C–D stretches of 1,3-dithiole, deuterated, with 4 quanta

In 1,3-dithiole (SMILES C1=CSCS1), in one puckered conformation, take 2 C–D bonds that share their C atom (with D in place of H), namely those of the CD₂ group, and no other motion. With Δrᵢ a bond's extension and Morse parameters a = (1.95, 2.01) Å⁻¹, let xᵢ = aᵢΔrᵢ ∈ ℝ, pᵢ = −i∂/∂xᵢ and yᵢ = 1 − exp(−xᵢ). Masses, angles and B3LYP/def2-SVP force constants, rounded, give in cm⁻¹

H = 37.2p₁² + 39.5p₂² − 3.67p₁p₂ + 35700y₁² + 32300y₂² + 480y₁y₂.

With eigenvalues E₀ ≤ E₁ ≤ … counted by multiplicity, enclose the cluster E₁₀ to E₁₄, in which the bonds share 4 quanta. All claims are about this model, not about experiment.

Bounds, including derived ones and the highest Ritz value, are rounded outwards (lower ones down, upper ones up), and the fraction paid for each cross term is rounded up. Percentages come from the printed numbers.

Uncoupled, the Morse levels are 2304.812(v + ½) − 37.2(v + ½)² for bond 1 and 2259.071(v + ½) − 39.5(v + ½)² for bond 2. In products of those states the cluster's diagonal energies are 10739.2 for |40⟩; 10913.7 for |31⟩; 10933.7 for |22⟩; 10799.2 for |13⟩; 10510.3 for |04⟩. Moving one quantum gives elements such as ⟨40|H|31⟩ = −81.6, ⟨31|H|22⟩ = −99.9, ⟨22|H|13⟩ = −99.7 and ⟨13|H|04⟩ = −81.0; for harmonic bonds 1 and 2 with a single quantum it would be −1.835·29.76 + 240/29.76 = −46.5, where 29.76 is the geometric mean of √(35700/37.2) and √(32300/39.5). The eigenvalues of this block are the usual local-mode estimate, and are not bounds.

To count levels, pay for each cross term out of its two squares (2|ab| ≤ a² + b²). That leaves 0.952 of the pᵢ² terms and 0.992 of the yᵢ² terms, so H is at least a sum of Morse oscillators with levels 2239.803(v + ½) − 35.4144(v + ½)² for bond 1 and 2195.352(v + ½) − 37.604(v + ½)² for bond 2. It gives E₁₀ ≥ 10228.6, which is 255 too low. But it has just 15 states with at most 4 quanta, and the lowest of the others, |05⟩, proves E₁₅ ≥ 12047.9.

That is 991 above the highest Ritz value in those 15 products, 11056.50, so Temple's inequality, with that Ritz vector's variance, gives E₁₄ ≥ 11029.73. For the other levels it would divide by spacings inside the cluster. Lehmann's method needs only the outer gap: if (H − λ)(H − 12047.9) is negative on a j-dimensional space, then E_(15−j) > λ. The table gives the distance between Lehmann's and Ritz's bounds before rounding (but with their floating-point margins), for three levels and for the widest in the cluster, which is also given relative to the cluster's spread of 567.

quanta in the basis | functions | E₀ | E₁₀ | E₁₄ | widest | widest/spread | time
≤ 4 | 15 | 0.00010 | 11 | 27 | 27 | 4.8% | 20 ms
≤ 6 | 28 | 1.7×10⁻⁶ | 2.0 | 1.3 | 3.3 | 0.58% | 20 ms
≤ 8 | 45 | 4.0×10⁻⁷ | 0.030 | 0.039 | 0.045 | 0.0079% | 30 ms
≤ 10 | 66 | 4.5×10⁻⁷ | 0.0011 | 0.0011 | 0.0015 | 0.00026% | 40 ms

The best enclosures are 2262.05892 ≤ E₀ ≤ 2262.05893 and the following. The last column is the Ritz state's weight on products with all quanta in one bond, uncertified.

level | enclosure | block's eigenvalue | which is | weight
E₁₀ | [10483.1805, 10483.1817] | 10486.99 | too high | 0.92
E₁₁ | [10690.4482, 10690.4492] | 10694.49 | too high | 0.68
E₁₂ | [10757.4543, 10757.4558] | 10761.87 | too high | 0.24
E₁₃ | [10894.6150, 10894.6165] | 10898.94 | too high | 0.13
E₁₄ | [11049.9916, 11049.9928] | 11053.88 | too high | 0.02

The same calculation encloses the lower clusters. The lowest 2 levels of a cluster span [101.81, 101.82] with 1 quantum, [101.25, 101.26] with 2, [138.04, 138.05] with 3 and [207.26, 207.27] with 4.

Gaps and ratios use the printed bounds unless stated. Intermediate decimals and uncertified values are each rounded from full precision.